A particle in a polyiamond of 18 triangles

·· ▲A ·· ▲B ▼C ··
▲D ▼E ▲F ▼G ▲H ▼I
▼J ▲K ▼L ▲M ▼N ▲O
·· ▼P ·· ▼Q ▲R ··

These equilateral triangles of side 1 are joined along their common edges. Bound the lowest eigenvalue λ₁ of the continuum −∇² with hard walls. Then enclose the next levels.

Bounds are rounded outwards (lower ones down, upper ones up), and the tabulated levels μ are rounded down. Gaps and ratios come from the printed bounds.

The area is 9√3/2, so Faber–Krahn gives λ₁ ≥ 2.331. Along the three lattice directions, chord lengths ℓ are at most (4, 4, 3) in F and L; (4, 3, 3) in G and M; (3, 3, 3) in H and N. Each chord costs at least π²/ℓ², |∇ψ|² is 2/3 of the three squared derivatives' sum, and no triangle, listed or not, has a smaller Σ1/ℓ² than the first, so λ₁ ≥ (2π²/3)(1/16 + 1/16 + 1/9) ≥ 1.553.

Crouzeix–Raviart functions are linear on each triangle and match only at edge midpoints. Their lowest level μ obeys μu = 16u − 4s, where s sums u over the other edges of an edge's two triangles. By Collatz–Wielandt, the largest s/u for any positive u on the 19 inner edges bounds μ from below:

edge | u | s | s/u ≤
AE | 31 | 36 + 69 = 105 | 3.388
BC | 15 | 48 | 3.200
BG | 48 | 15 + 80 + 67 = 162 | 3.375
DE | 36 | 31 + 22 + 69 = 122 | 3.389
DJ | 22 | 36 + 36 = 72 | 3.273
EF | 69 | 31 + 36 + 80 + 88 = 235 | 3.406
FG | 80 | 48 + 69 + 88 + 67 = 272 | 3.400
FL | 88 | 69 + 80 + 69 + 80 = 298 | 3.387
GH | 67 | 48 + 80 + 38 + 62 = 228 | 3.403
HI | 38 | 67 + 62 = 129 | 3.395
HN | 62 | 67 + 38 + 67 + 38 = 210 | 3.388
JK | 36 | 22 + 69 + 31 = 122 | 3.389
KL | 69 | 88 + 36 + 31 + 80 = 235 | 3.406
KP | 31 | 36 + 69 = 105 | 3.388
LM | 80 | 88 + 69 + 67 + 48 = 272 | 3.400
MN | 67 | 62 + 80 + 48 + 38 = 228 | 3.403
MQ | 48 | 80 + 67 + 15 = 162 | 3.375
NO | 38 | 62 + 67 = 129 | 3.395
QR | 15 | 48 | 3.200

So μ ≥ 16 − 4×235/69 = 164/69, from EF and KL. Liu's bound 1/λ₁ ≤ 1/μ + (0.1893h)² allows for what such functions miss on triangles of side h. With h = 1 it gives λ₁ ≥ 2.190. From above, take a continuous piecewise linear ψ with these values on the lattice with h = 1/2, where dots lie on the wall:

         ·       ·   ·   ·
       ·   ·   ·   1   ·
     ·   5   ·   6   ·   ·   ·
   ·   9  14  15  12   5   ·
 ·   7  16  20  19  11   ·
   ·   9  14  15  12   5   ·
     ·   5   ·   6   ·   ·   ·
       ·   ·   ·   1   ·
         ·       ·   ·   ·

With Σψ² = 2653 and Σψψ′ = 6161 over neighbouring pairs, λ₁ ≤ 32(7959 − 6161)/(7959 + 6161) ≤ 4.075. On finer meshes, the same two methods give:

h | edges | μ | lower | upper | gap/upper | time
1/2 | 92 | 2.999 | 2.920 | 4.069 | 28% | 10 ms
1/4 | 400 | 3.2477 | 3.224 | 3.650 | 12% | 20 ms
1/8 | 1664 | 3.3517 | 3.345 | 3.513 | 4.8% | 40 ms
1/16 | 6784 | 3.395 | 3.393 | 3.462 | 2.0% | 0.4 s (also bounding λ₂ to λ₉)

The finest mesh also proves λ₂ ≥ ρ = 6.94. For a normalized trial state u of energy Λ < ρ and a field σ with div σ = −Λu, let η² = ∫|σ − ∇u|². Lehmann–Goerisch gives 1/λ₁ ≤ 1/Λ + ρη²/(Λ²(ρ − Λ)).

degree | triangles | η² | lower | upper Λ | gap/upper | time
2 | 72 | 0.13 | 3.27 | 3.52 | 7.1% | 10 ms
4 | 72 | 0.034 | 3.382 | 3.449 | 1.9% | 20 ms
2 | 180, graded | 0.01802 | 3.407 | 3.44339 | 1.1% | 20 ms
4 | 288, graded | 0.00016 | 3.42742 | 3.42774 | 0.0093% | 60 ms

With λ₆ ≥ 16.1 and five trial states of degree 4, the matrix form of the same bound gives:

level | Liu, h = 1/16 | lower | upper | upper over λ₁'s
2 | 6.941 | 6.97434 | 6.97475 | 2.03
3 | 9.474 | 9.5951 | 9.5981 | 2.80
4 | 12.95 | 13.0397 | 13.0431 | 3.81
5 | 13.15 | 13.2265 | 13.2282 | 3.86